9 particles with the Coulomb repulsion 1/r in a periodic 3D cell

9 identical classical particles lie in a periodic cell of volume 9, which is the primitive cell of an fcc lattice. They and their images interact by v(r) = 1/r, in a uniform neutralizing background. Enclose e₀, the least value of the energy per particle e.

Bounds, including those on the frustration, are rounded outwards (lower ones down, upper ones up). Gaps come from the printed bounds.

The edges are 2.335, 2.335, 2.335, and the wave exp(2πik·x) with indices (n₁ n₂ n₃) has k² = q/10.903, where q = 3n₁² + 3n₂² + 3n₃² − 2n₁n₂ − 2n₁n₃ − 2n₂n₃. Take Ewald's split v = s + w with s = erfc(√π r)/r, and let a hat denote the Fourier transform. Then e = b + ½ Σ s(r) + ½ Σ m ŵ(k). The first sum is over a particle's partners and images, averaged over particles, and the second over k ≠ 0, with m = |Σ exp(2πik·x)|²/81. The constant is b = [−ŝ(0) − w(0)]/2 = −1.5. Both sums are nonnegative, and a particle's own images give 1.24×10⁻⁸, so e₀ ≥ −1.5000.

A Bravais lattice fits if its reciprocal basis has integer indices with determinant ±9. The best found are:
basis | q | first three r (partners) | ½ Σ s | ½ Σ m ŵ | e, at most
(1 0 2) (1 −1 −1) (2 2 1) | 11, 11, 11 | 1.005 (6), 1.348 (6), 1.49 (6) | 0.03723 | 0.04190 | −1.4208
(1 2 1) (1 0 2) (2 −1 0) | 8, 11, 19 | 0.86 (2), 1.07 (2), 1.101 (2) | 0.0514 | 0.0607 | −1.3879
(1 −1 0) (2 1 0) (2 2 3) | 8, 11, 19 | 0.778 (2), 1.131 (2), 1.217 (2) | 0.0740 | 0.0711 | −1.3549
(1 −1 0) (1 0 2) (2 3 1) | 8, 11, 20 | 0.778 (2), 1.101 (2), 1.348 (12) | 0.07423 | 0.07112 | −1.3546
The best of 304 numerical descents is lower by 0.0018. Its fractional coordinates are about (0 0 0), (0.18 0 0.32), (0.18 0.3 0.51), (0.4 0.64 0.73), (0.49 0.56 0.14), (0.58 0.12 0.9), (0.68 0 0.5), (0.81 0.56 0.32), (0.99 0.56 0.82). A particle's nearest partners average 0.67 at 0.96, 2.22 at 0.98–1.00, 1.33 at 1.02–1.03, 0.67 at 1.07, 0.67 at 1.09 and 0.67 at 1.14, and its verified energy gives e₀ ≤ −1.4226.

Following Delsarte and Yudin, move a function g(x) = Σ g_k cos(2πk·x)/9 from the first sum to the second. Both stay nonnegative if g lies below s summed over images and g_k ≥ −ŵ(k), and the bound rises by [g₀ − g(0)]/2. Linear programs find g, and Taylor bounds on boxes prove the inequality. Gaps are relative to the 0.0774 between b and the upper bound. Unused waves have g_k = 0, so their ½ Σ m ŵ is dropped, which is listed for the best trial on the same scale. The relaxed (dual) optimum can give an unused wave an impossible m ≤ −0.002, and the first with k² < 5.5 is named.
q up to | waves | lower bound | gap | dropped | violated | seconds
3 | 8 | −1.4967 | 96% | 53% | m(1 1 0) = −0.56 | 0.1
4 | 14 | −1.4775 | 71% | 53% | m(2 1 1) = −0.14 | 0.3
12 | 58 | −1.4447 | 29% | 4.6% | m(3 3 2) = −0.031 | 0.2
24 | 136 | −1.4380 | 20% | under 0.1% | m(4 3 2) = −0.048 | 0.3
36 | 258 | −1.4370 | 19% | under 0.1% | – | 0.5
52 | 410 | −1.4370 | 19% | under 0.1% | – | 0.3
So −1.4370 ≤ e₀ ≤ −1.4226.

Some waves of the best certificate, with m averaged over those related by symmetry (uncertified; 0 means zero within the solvers' tolerance):
indices | number | q | k | ŵ | ŵ + g_k | m, relaxed | m, trial
(1 1 1) | 8 | 3 | 0.525 | 0.487 | 0.529 | 0 | 0.0002
(1 1 0) | 6 | 4 | 0.606 | 0.274 | 0.294 | 0 | 0.00044
(2 1 1) | 12 | 8 | 0.857 | 0.0433 | 0.0324 | 0 | 0.011
(2 2 1) | 24 | 11 | 1.004 | 0.0133 | 0 | 0.0011 | 0.19
(2 2 2) | 8 | 12 | 1.049 | 0.00911 | 0 | 0.74 | 0.13
(2 2 0) | 6 | 16 | 1.211 | 0.00216 | 0 | 0.78 | 0.16
(3 2 2) | 24 | 19 | 1.320 | 0.000766 | 0 | 0.084 | 0.15
(3 2 1) | 24 | 20 | 1.354 | 0.000545 | 0 | 0.028 | 0.14
(3 3 2) | 24 | 24 | 1.484 | 0.000143 | 0.00028 | 0 | 0.14
Over all waves, and from unrounded values, the trial's ½ Σ (ŵ + g_k) m is 38% of the gap, with 15% from (2 1 1), and its pairs' s − g is the rest.

The infinite bcc crystal has e = −1.4442. This cell provably frustrates it, by between 0.0072 and 0.022 per particle.